Eight quantum particles joined as a ring of eight: bounds from springs

Eight distinguishable particles of mass 1, except that number 8 has mass 10, move in the one-dimensional continuum at zero total momentum. They are bonded along 12, 18, 23, 34, 45, 56, 67, 78, and H = Σpᵢ²/2mᵢ + Σ_bonds v(r), with ħ = 1. Bound the ground-state energy E for v = √r and v = r.

Bounds are rounded outwards (lower ones down, upper ones up), and the constants in their formulas in the safe direction. Percentages come from the printed numbers.

If the kinetic energy is at least Σap², with each p conjugate to its bond, then E is at least the sum of the lowest levels e(a) of ap² + v. The naive split divides each particle's 1/2m equally among its bonds. Any springs kr²/2 on the bonds give a split that wastes nothing: if their ground state has ⟨r²⟩ = (1/2)D on a bond, then a = kD²/2 and p = Σₗ⟨rₗ·r⟩pₗ/⟨r²⟩ (optimized Hall–Post). In the tables D, a and e are rounded down in turn, and sums count each bond of a row. For k = 1 the normal modes' z = ω² solve (z − 2)(z² − 4z + 2)(5z⁴ − 41z³ + 107z² − 94z + 17) = 0, and are 0.241, 0.586, 1.31, 2, 2.80, 3.41, 3.85, so Σω = ΣD ≈ 9.30.
bonds | naive a | D | a
12, 67 | 1/4 + 1/4 = 1/2 | 1.23576 | 0.76355
18, 78 | 1/4 + 1/40 = 11/40 | 0.90364 | 0.40828
23, 56 | 1/4 + 1/4 = 1/2 | 1.25294 | 0.78492
34, 45 | 1/4 + 1/4 = 1/2 | 1.25649 | 0.78938

For v = √r, scaling gives e(a) ≥ 1.05961 a^(1/5). The best springs obey k ∝ 1/D^(3/4), solved by iteration (0.08 s) and rounded.
bond | naive e | e at k = 1 | tuned k | D | a | e
12 (×2) | 0.9224 | 1.00395 | 0.72 | 1.4333 | 0.7395 | 0.99754
18 (×2) | 0.8184 | 0.88580 | 1 | 0.9306 | 0.4330 | 0.89627
23 (×2) | 0.9224 | 1.00951 | 0.7 | 1.4899 | 0.7769 | 1.00743
34 (×2) | 0.9224 | 1.01065 | 0.7 | 1.4977 | 0.7850 | 1.00953
Summing over bonds gives E ≥ 7.1712 (naive), 7.81982 (k = 1) and 7.82154 (tuned k). Parabolas α + 0.829 kr²/2 that touch v lie above it, so envelope theory gives Σα + (1/2)Σω ≤ 5.5361 + 4.0540 × √0.829, and E ≤ 9.2273. A Gaussian with variances sD has ⟨H⟩ ≤ 1.0135/s + 7.0501 s^(1/4), so E ≤ 7.8894 at s = 0.642. Write it as exp(−ρ²/4s). Any function of this hyperradius ρ sees at most −0.57915∇² + 4.4545 √ρ in 7 dimensions, the operator that reproduces those terms, so E ≤ 7.8720.
Thus 7.82154 ≤ E ≤ 7.8720. Relative to the best upper bound, the three splits fall short by 8.9%, 0.66% and 0.64%, and the envelope misses by 17%. Tuning the springs closes 3% of the gap left at k = 1.

For v = r, scaling gives e(a) ≥ 1.01879 a^(1/3). The best springs obey k ∝ 1/√D, solved by iteration (0.1 s) and rounded.
bond | naive e | e at k = 1 | tuned k | D | a | e
12 (×2) | 0.8086 | 0.93117 | 0.83 | 1.34430 | 0.74996 | 0.92561
18 (×2) | 0.6625 | 0.75579 | 1 | 0.91946 | 0.42270 | 0.76459
23 (×2) | 0.8086 | 0.93978 | 0.82 | 1.38054 | 0.78141 | 0.93837
34 (×2) | 0.8086 | 0.94155 | 0.81 | 1.39305 | 0.78593 | 0.94018
Summing over bonds gives E ≥ 6.1766 (naive), 7.13658 (k = 1) and 7.13750 (tuned k). Parabolas α + 1.68 kr²/2 that touch v lie above it, so envelope theory gives Σα + (1/2)Σω ≤ 2.7732 + 4.2957 × √1.68, and E ≤ 8.3411. A Gaussian with variances sD has ⟨H⟩ ≤ 1.0740/s + 7.1388 √s, so E ≤ 7.1756 at s = 0.449. Functions of its hyperradius see at most −0.61372∇² + 2.7960 ρ in 7 dimensions, so E ≤ 7.1651.
Thus 7.13750 ≤ E ≤ 7.1651. Relative to the best upper bound, the three splits fall short by 14%, 0.40% and 0.39%, and the envelope misses by 16%. Tuning the springs closes 3% of the gap left at k = 1.